Casimir inequalities for a spin-½ Heisenberg strip with five sites per cell

Each cell n ∈ ℤ has spins aₙ, bₙ, cₙ, dₙ and fₙ of length ½ (ħ = 1), and

H = Σₙ [aₙ·cₙ + aₙ·dₙ + fₙ·cₙ₊₁ + bₙ·fₙ + dₙ·bₙ₊₁ + cₙ·aₙ₊₁].

Bound the ground-state energy per cell, e, in exact rationals by adding angular momenta.

Bounds and percentage ranges are rounded outwards (lower ends down, upper ends up). The gap and percentages come from the printed bounds.

Averaged over n, let x = ⟨aₙ·cₙ⟩, y = ⟨aₙ·dₙ + fₙ·cₙ₊₁⟩/2, z = ⟨bₙ·fₙ + dₙ·bₙ₊₁⟩/2 and u = ⟨cₙ·aₙ₊₁⟩, so that e = x + 2y + 2z + u. A block here is two groups of spins, with one coupling inside each and one between them. The pairs in a group of total length A add up to [A(A + 1) − Σs(s + 1)]/2, and groups of lengths A ≥ B have a scalar product in [−B(A + 1), AB]. A block's lowest level, averaged over its images under the lattice's symmetries, is a linear inequality on the means, and a linear program combines these.

Single bonds give x ≥ −3/4, y ≥ −3/4, z ≥ −3/4 and u ≥ −3/4, so e ≥ −3/4 − 3/2 − 3/2 − 3/4 = −9/2 = −4.5.

Blocks of three spins:
- c₁·(a₁ + a₂) ≥ −½×(1 + 1), so x + u ≥ −1 (the last optimum had −3/2).
- d₁·(a₁ + b₂) ≥ −½×(1 + 1), so y + z ≥ −1 (was −3/2).
Then e = (x + u) + 2(y + z) ≥ −1 − 2 = −3. An optimal point is x = −1/2, y = −1/2, z = −1/2, u = −1/2.

Blocks of up to four spins:
- a₂·(c₁ + c₂ + d₂) ≥ −½×(3/2 + 1), so x + y + u ≥ −5/4 (was −3/2).
- b₂·(d₁ + f₂) ≥ −½×(1 + 1), so z ≥ −1/2.
Then e = (x + y + u) + (y + z) + z ≥ −5/4 − 1 − 1/2 = −11/4 = −2.75. An optimal point is x = −1/4, y = −1/2, z = −1/2, u = −1/2. Such blocks of five or six gain nothing in x, y, z and u alone.

All two-group blocks of up to six among seven consecutive spins (ordered a₁, b₁, c₁, d₁, f₁, a₂, …), with 18 unknowns, give e ≥ −2.7101 from 14 inequalities, a separate certificate that is not printed.

From above, take products of blocks in which two groups at full length are coupled to their least total spin. The projection theorem gives the moments, and a bond between blocks has their product. Periods of 1 and 2 cells were searched.
- Single spins, repeated every cell: point a₁, b₁, f₁ up and c₁, d₁ down. Then x = −1/4, y = −1/4, z = (1/4 − 1/4)/2 = 0 and u = −1/4, so e ≤ −1.
- Pairs, repeated every two cells: couple a₁ with d₁ to a singlet, so that ⟨a₁·d₁⟩ = −3/4; likewise c₁ with a₂; likewise f₁ with c₂; likewise b₂ with f₂; likewise d₂ with b₃. Then x = 0, y = (−2×3/4 + 2×0)/4 = −3/8, z = (2×0 − 2×3/4)/4 = −3/8 and u = (−3/4 + 0)/2 = −3/8, so e ≤ −15/8 = −1.875.
- Up to five spins: nothing lower was found.

Numerically, weighted clusters of 13 spins certify e ≥ −2.563 (0.3 s for the best cluster tried), and a matrix-product state of bond dimension 32 certifies e ≤ −2.332 (2 s). The gap between the rational bounds −2.7101 (from all two-group blocks) and −15/8 is 0.835, about 36% of |e| ≈ 2.332. By the numerical bounds, the rational lower bound's own error is 17 to 46% of that gap.

The matrix-product state has x = −0.299, y = −0.419, z = −0.445 and u = −0.306 (uncertified). Its excess over −11/4, which includes its own error, is the sum of each inequality's slack times its multiplier:

inequality | slack | multiplier | product
x + y + u ≥ −5/4 | 0.226 | 1 | 0.226
y + z ≥ −1 | 0.136 | 1 | 0.136
z ≥ −1/2 | 0.055 | 1 | 0.055

These products, from the rounded means, add up to 0.417.

With coupling J on the u bonds, e = x + 2y + 2z + Ju. Keep to coupled pairs. Other blocks then matter too:
- a₁·(c₁ + d₁) ≥ −½×(1 + 1), so x + y ≥ −1.
- a₂·(c₁ + d₂) ≥ −½×(1 + 1), so y + u ≥ −1.

J | optimal x, y, z, u | e ≥
0 to 1 | −1/2, −1/2, −1/2, −1/4 | −5/2 − (1/4)J
1 to 2 | −1/4, −1/2, −1/2, −1/2 | −9/4 − (1/2)J
2 to 4 | −1/4, −1/4, −1/2, −3/4 | −7/4 − (3/4)J